A band-filling lower bound for the Kondo lattice model on the checkerboard lattice at n = 4/3

Spin-½ electrons move on an infinite two-dimensional lattice with sites A and B in each cell. Each site i also has a localized spin ½, labelled i′. Each cell's bonds, with the far end's cell offset in brackets, are of two types:
  α (sides): A–B, A–B(1,0), B–A(0,1), A–B(1,−1), with t = 1
  β (diagonals): A–A(1,0), B–B(0,1), with t = 0.5
Each site has six bonds.

  H = −Σ_bonds t T_ij + Σ_sites J_K S_i·S_i′,

with T_ij = Σ_σ (c†_iσ c_jσ + h.c.), n_i = n_i↑ + n_i↓ and S_i the spin at i. Here J_K = 3. There are n = 4/3 electrons per site, or 8/3 per cell, and e is the ground-state energy per site. How well does Pauli's principle for composite fermions bound e?

Bounds are rounded outwards (lower ones down, upper ones up), and a tiny safety margin can shift even round values. Gaps and percentages come from the printed numbers.

All sites are equivalent, so a ground state averaged over lattice symmetries and spin rotations has ⟨n_iσ⟩ = 2/3. Let F_i = (S_i′·σ)c_i, with σ the Pauli matrices, and y = S_i·S_i′. Summed over spin, c†F = 2y and F†F = (3/4)n_i − 2y. The mean anticommutators are 1 for c and 3/4 − 2⟨y⟩ for F, with no cross term, and ⟨y⟩ ≥ −1/2 makes the latter at most 7/4. For any μ and λ, H − (μ − 3λ/4)N is a quadratic form in (c, F), and each level ε of the hopping matrix gives it the block [[ε − μ, 0.75 + λ/2], [0.75 + λ/2, λ]]. Since 0 ≤ A†A ≤ {A, A†} for any sum A of these operators, the matching block of occupations lies between 0 and diag(1, 7/4). Its least energy f is the sum of the negative eigenvalues of that diagonal matrix times the form's block. They solve E² − τE + D = 0, with τ the product's trace and D its determinant. With both spins,
  e ≥ (4/3)μ − λ + 2 avg f(ε),
where avg is the mean over the levels.

At wave vector k the levels solve ε² + (cos k₁ + cos k₂)ε − 4 − 4 cos k₁ − 4 cos k₂ − 1.5 cos(k₁ + k₂) − 1.5 cos(k₁ − k₂) = 0. Let w sum the products of t over the walks of j steps from A to each site. By j:
    1: 1 on B(0,−1), B, B(1,−1), B(1,0); 0.5 on A(−1,0), A(1,0). Σw² = 4.5.
    2: 4.5 on A; 2 on 4 sites; 1 on 8 sites; 0.5 on 8 sites; 0.25 on A(−2,0), A(2,0). Σw² = 46.375.
    3: 10.25 on 4 sites; 6 on A; 5.375 on A(−1,0), A(1,0); 4 on A(0,−1), A(0,1); 3.5 on 8 sites; 3 on 4 sites; 2 on A(−2,0), A(2,0); 1.25 on 4 sites; 1 on 6 sites; 0.5 on 4 sites; 0.25 on 8 sites; 0.125 on A(−3,0), A(3,0). Σw² = 701.8125.
    4: 46.375 on A; 31.5 on A(−1,0), A(1,0); 30.5 on A(0,−1), A(0,1); 25.25 on 4 sites; 21 on 4 sites; 13.75 on 8 sites; 10.25 on A(−2,0), A(2,0); 8 on A(0,−2), A(0,2); 6.5 on 4 sites; 6.25 on 4 sites; 5.5 on 4 sites; 3.25 on 8 sites; 1.5 on 6 sites; 1.125 on 8 sites; 0.75 on 4 sites; 0.5 on A(0,−3), A(0,3); 0.25 on 4 sites; 0.125 on 8 sites; 0.0625 on A(−4,0), A(4,0). Σw² ≈ 12718.
The moment M_j = avg ε^j is (−1)^j w at the start, and M_2j = Σw². These and longer walks give M_1 = 0, M_2 = 4.5, M_3 = −6, M_4 = 46.375, M_5 = −132.5, M_6 = 701.8125, M_7 = −2665.25 and M_8 ≈ 12718. Numbers marked ≈ are rounded from exact fractions, which the later steps use.

A site's |t| add up to 5, so x = ε/5 lies in [−1, 1], and any polynomial p(x) ≤ f there gives a bound. It suffices that p ≤ 0, p ≤ τ and p² − τp + D ≥ 0, which exact root isolation confirms. The mean of x^j is M_j/5^j.
  μ = 1.2, λ = −0.2: τ = ε − 1.55, D = −0.35ε − 0.319375, p = −2.482x² + 3.408x − 1.806, and 1.8 + 2(−1.806 − 2.482 × 0.18) gives e ≥ −2.7056.
  μ = 1.7, λ = −0.1: τ = ε − 1.875, D = −0.175ε − 0.56, p = −0.646x⁴ − 1.528x³ − 1.588x² + 4.043x − 2.143, and 71/30 + 2(−2.143 − 1.588 × 0.18 − 1.528 × (−0.048) − 0.646 × 0.0742) gives e ≥ −2.4402.
  μ = 1.7, λ = −0.1: τ = ε − 1.875, D = −0.175ε − 0.56, p = 0.816x⁶ + 1.082x⁵ − 0.704x⁴ − 1.921x³ − 1.615x² + 4.073x − 2.139, and 71/30 + 2(−2.139 − 1.615 × 0.18 − 1.921 × (−0.048) − 0.704 × 0.0742 + 1.082 × (−0.0424) + 0.816 × 0.044916) gives e ≥ −2.4313.
For the last, with each entry rounded from its exact value:
ε | τ | D | roots | f | p
−5 | −6.875 | 0.315 | −6.829, −0.046 | −6.875 | −6.876
−3.75 | −5.625 | 0.096 | −5.608, −0.017 | −5.625 | −5.626
−2.5 | −4.375 | −0.123 | −4.403, 0.028 | −4.403 | −4.404
−1.25 | −3.125 | −0.341 | −3.231, 0.106 | −3.231 | −3.232
0 | −1.875 | −0.560 | −2.137, 0.262 | −2.137 | −2.139
1.25 | −0.625 | −0.779 | −1.249, 0.624 | −1.249 | −1.253
2.5 | 0.625 | −0.998 | −0.734, 1.359 | −0.734 | −0.744
3.75 | 1.875 | −1.216 | −0.510, 2.385 | −0.510 | −0.624
5 | 3.125 | −1.435 | −0.406, 3.531 | −0.406 | −0.408

Upper bounds come from trial states. Uncorrelated sites, filled at random so as to minimize just the on-site terms, have energy −1.5. A Fermi sea among frozen local spins (a net spin of 0.24 per site) gives e ≤ −1.5530. Separate strips holding 2/3 of the bonds, in matrix-product states of bond dimension 120, give e ≤ −2.0943. A gap is the distance from a lower bound to −2.0943, relative to the energy −1.5 + 2.0943 = 0.5943 gained over the uncorrelated sites.

Higher degrees use longer walks:
highest degree allowed | μ | λ | lower bound | gap | seconds
2 | 1.2 | −0.2 | −2.7056 | 103% | 0.2
4 | 1.7 | −0.1 | −2.4402 | 58% | 0.2
6 | 1.7 | −0.1 | −2.4313 | 57% | 0.2
8 | 1.62 | −0.12 | −2.4178 | 54% | 0.4
12 | 1.64 | −0.13 | −2.4165 | 54% | 0.6
16 | 1.64 | −0.13 | −2.4161 | 54% | 0.9
24 | 1.64 | −0.13 | −2.4157 | 54% | 2

Bounding the two parts of H separately gives −1.3998 for the free band (at degree 24) and −1.5 for the on-site term, or −2.8998 together, a gap of 136%. The table's last row closes 60% of that. With λ = 0, which leaves out the identity for F†F, degree 24 gives −2.4996 in place of −2.4157.

Anderson's bound instead spreads one cell of H − μN over equivalent terms of an operator h on the sites A01 B10 A11 B11, numbered from 1, and takes its lowest level over all particle numbers. Sites are named by position, so B10 is site B of cell (1,0). The best weights, at μ = 2.67, round to
  h = −4(T_12 + T_14 + T_23 + T_34)/4 − (T_13 + T_24)/2 + 6(S_1·S_1′ + S_2·S_2′ + S_3·S_3′ + S_4·S_4′)/4 − 5.34(n_1 + n_2 + n_3 + n_4)/4.
With 0, 1, 2, … electrons the lowest levels are about 0.00, −4.54, −8.07, −9.93, −11.67, −12.225, −12.223, −11.65, −10.68. The proved minimum gives e ≥ [−12.2253 + 2.67 × 8/3]/2 ≥ −2.5527. A separate certificate, not shown, has less rounded coefficients, and its own minimum over all particle numbers gives −2.5523.
Below, J_K varies, and new upper bounds are from mean-field states or uncorrelated sites.
J_K | separate parts | degree 24 | cluster | upper bound
0.75 | −1.7748 | −1.5335 | −1.7666 | −1.3954
1.5 | −2.1498 | −1.7901 | −1.9637 | −1.4278
3 | −2.8998 | −2.4157 | −2.5523 | −2.0943
6 | −4.3998 | −3.8128 | −3.9252 | −3.0000
12 | −7.3998 | −6.7436 | −6.8300 | −6.0000
The cluster never beats the degree-24 bound here.

Result: −2.4157 ≤ e ≤ −2.0943, a gap of 54%. The lower bound comes from band filling at degree 24, by a separate certificate that is not shown. The best mean-field energy found, −1.5530, is too high by 0.5413 to 0.8627.